Young-diagram inequalities for the SU(4) chain of linked squares

For each n ∈ ℤ, the sites aₙ, bₙ, cₙ and dₙ have four states (colours), P swaps two sites, and

H = Σₙ [2 [P(aₙ, bₙ) + P(aₙ, cₙ) + P(bₙ, dₙ) + P(cₙ, dₙ)] + 3 P(dₙ, aₙ₊₁)].

Bound the ground-state energy per cell, e, in exact rationals.

Bounds and percentage ranges are rounded outwards (lower ends down, upper ends up), but values after ≈ are rounded to the nearest. The gap and percentages come from the printed bounds.

Averaged over n, let x = ⟨P(aₙ, bₙ) + P(aₙ, cₙ) + P(bₙ, dₙ) + P(cₙ, dₙ)⟩/4 and y = ⟨P(dₙ, aₙ₊₁)⟩, so that e = 8x + 3y. A block here is two groups of sites, with one coupling inside each and one between them. The sum P(A) of all swaps in a group equals Σ(column − row) over the boxes of its Young diagram, which has at most four rows and is written by row lengths. The swaps across are P(A; B) = P(A ∪ B) − P(A) − P(B), and α⊗β → γ gives the diagrams of A, B and A ∪ B. A block's lowest level, averaged over its images under the lattice's symmetries, is a linear inequality on the means, and a linear program combines these.

Single bonds give x ≥ −1 and y ≥ −1, so e ≥ −8 − 3 = −11. Such blocks of three, four, five or six gain nothing in x and y alone.

Bring in the uncoupled p = ⟨P(bₙ, aₙ₊₁) + P(cₙ, aₙ₊₁) + P(dₙ, bₙ₊₁) + P(dₙ, cₙ₊₁)⟩/4, which must cancel in the end:
- 2P(c₁, a₂; d₁) − P(c₁, a₂) is least for [11]⊗[1] → [111], at 2(−3 + 1) − (−1) = −3, tied with [2]⊗[1] → [21], so 2x + 2y − p ≥ −3.
- P(b₁, c₁, b₂, c₂; d₁, a₂) is least for [211]⊗[2] → [2211], at −5 + 2 − 1 = −4, tied with [22]⊗[11] → [2211], [22]⊗[2] → [222] and [31]⊗[11] → [3111], so x + p ≥ −1.
Then e = (7/2)x + (3/2)(2x + 2y − p) + (3/2)(x + p) ≥ −7/2 − 9/2 − 3/2 = −19/2 = −9.5. An optimal point is x = −1, y = −1/2, p = 0.

Bring in the uncoupled q = ⟨P(bₙ, cₙ)⟩, which must cancel in the end:
- 3P(b₁, c₁, a₂; d₁) − P(b₁, c₁, a₂) is least for [111]⊗[1] → [1111], at 3(−6 + 3) − (−3) = −6, tied with [21]⊗[1] → [211] and [3]⊗[1] → [31], so 6x + 3y − 2p − q ≥ −6.
- P(b₁, c₁) is ±1, so q ≥ −1.
Then e = (6x + 3y − 2p − q) + 2(x + p) + q ≥ −6 − 2 − 1 = −9. An optimal point is x = −6/7, y = −5/7, p = −1/7, q = −1.

All two-group blocks of up to six among seven consecutive sites (ordered a₁, b₁, c₁, d₁, a₂, …), with 11 unknowns, give e ≥ −239/27 ≈ −8.8519 from 6 inequalities, a separate certificate that is not printed. The uncoupled p and q were picked with hindsight, by trying subsets of the means in this program's certificate.

From above, take products of antisymmetrized blocks. A swap is −1 inside one, and between blocks its mean is the chance of equal colours. Periods of 1, 2 and 3 cells were searched.
- Single sites, repeated every cell: give colour 1 to a₁, colour 2 to b₁, c₁ and colour 3 to d₁. Then x = 0 and y = 0, so e ≤ 0.
- Pairs, repeated every cell: antisymmetrize a₁b₁ in colours {1, 2} and c₁d₁ in colours {3, 4}. Then x = (−2×1 + 2×0)/4 = −1/2 and y = 0, so e ≤ −4.
- Up to four sites, repeated every cell: antisymmetrize a₁b₁c₁d₁ in a singlet. Then x = −1 and y = 1/4, so e ≤ −29/4 = −7.25.

Numerically, weighted clusters of 8 sites certify e ≥ −8.521 (0.5 s for the best cluster tried), and a matrix-product state of bond dimension 32 certifies e ≤ −8.169 (8 s). The gap between the rational bounds −239/27 (from all two-group blocks) and −29/4 is 1.60, about 15% of the best upper bound's depth below the infinite-temperature energy of 2.75. By the numerical bounds, the rational lower bound's own error is 20 to 43% of that gap.

The matrix-product state has x = −0.8844, y = −0.3648, p = 0.2542 and q = −0.9999 (uncertified). Its excess over −9, which includes its own error, is the sum of each inequality's slack times its multiplier:

inequality | slack | multiplier | product
6x + 3y − 2p − q ≥ −6 | 0.0907 | 1 | 0.0907
x + p ≥ −1 | 0.3698 | 2 | 0.7396
q ≥ −1 | 0.0001 | 1 | 0.0001

These products, from the rounded means, add up to 0.8304.